The first electron miniband of a CdZnSe/ZnSe superlattice with three layers in 6.4 nm

At zero in-plane momentum, an electron's envelope u(z) has H = −(d/dz) p (d/dz) + V, with p = (38.1/m) meV nm² for a relative mass m. These model layers repeat without end:

layer | material | d (nm) | V (meV) | m
1 | ZnSe | 1.2 | 250 | 0.16
2 | Cd0.3Zn0.7Se | 4 | 0 | 0.14
3 | Cd0.15Zn0.85Se | 1.2 | 120 | 0.15

Enclose miniband 1 for all Bloch vectors, in meV.

All bounds are rounded outwards (lower ones down, upper ones up). Widths, gaps and percentages come from the printed bounds.

A free (Neumann) cut lets u jump, so it can only lower the levels. A hard (Dirichlet) one forces u = 0, and can only raise them. Neither leaves any dependence on the Bloch vector. Cutting all three interfaces leaves boxes with levels V + p(jπ/d)², from j = 0 if free and j = 1 if hard. Here p ≈ 238.1, 272, 254 and pπ²/d² ≈ 1632, 168, 1741. Rounded outwards, the free levels start 0, 120 and the hard ones 168, 672.

Each level is certified by a count. A layer's solution with end values u and w gives ⟨H − E⟩ = a(u² + w²) − 2buw, where q = √(|E − V|/p), a = pq cot qd and b = pq/sin qd (hyperbolic if E < V). Adding these forms gives an exact Schur complement, a cyclic matrix in which neighbouring interfaces couple by −b (the last by +b if u is antiperiodic). So the levels below E number Σ ⌊qd/π⌋, over layers with E > V, plus that matrix's negative pivots (Wittrick–Williams).

By Floquet theory the bottom of miniband 1 is the first periodic level. At E = 47.9, with p and q unrounded in the later columns:

layer | E − V | q | qd | a | b
1 | −202.1 | 0.9213 | 1.106 | 273.374 | 163.121
2 | 47.9 | 0.4195 | 1.678 | −12.304 | 114.835
3 | −72.1 | 0.5328 | 0.639 | 239.750 | 197.906

From the interface before layer 1, the diagonal is 513.124, 261.070, 227.446 and the corner entry −197.906. These rounded entries have pivots 513, 209, 0.10, of the same signs as the exact ones, so the count is 0 + 0 = 0 and the bottom is above 47.9.

The top of miniband 1 is the first antiperiodic level. At E = 73.6:

layer | E − V | q | qd | a | b
1 | −176.4 | 0.8607 | 1.033 | 264.44 | 167.10
2 | 73.6 | 0.5200 | 2.080 | −79.05 | 162.11
3 | −46.4 | 0.4274 | 0.513 | 229.91 | 202.66

From the interface before layer 1, the diagonal is 494.35, 185.39, 150.86 and the corner entry 202.66. These rounded entries have pivots 494, 129, −0.19, of the same signs as the exact ones, so the count is 0 + 1 = 1 and the top is below 73.6.

Bisecting on the same count gives the levels for each choice of cut:

cut at | bottom ≥ | top ≤ | excess over the last row's width | time
every interface | 0 | 168 | 554% | –
middle of layer 1 only | 45.8 | 75.7 | 16% | 53 ms on average
middle of layer 2 only | 46 | 173 | 395% | –
middle of layer 3 only | 38.9 | 82.9 | 71% | –
no cut | 47.91 | 73.58 | – | 18 ms

The free cut in layer 1 loses about 2.1 at the bottom. Adding γu² just after it and subtracting γu² just before it changes nothing in the uncut crystal, but makes the bound 47.38 at γ = 28, 47.91 at γ = 56 and 45.40 at γ = 110 meV nm. These γ are chosen from the uncut crystal's edge state, as about half, once and twice its p(du/dz)/u ≈ 56.2 there.

With no cut, the bottom is also at most 47.92 and the top at least 73.57, so the width lies in [25.65, 25.67]. Miniband 2 starts in [175.88, 175.89], so the gap above lies in [102.30, 102.32].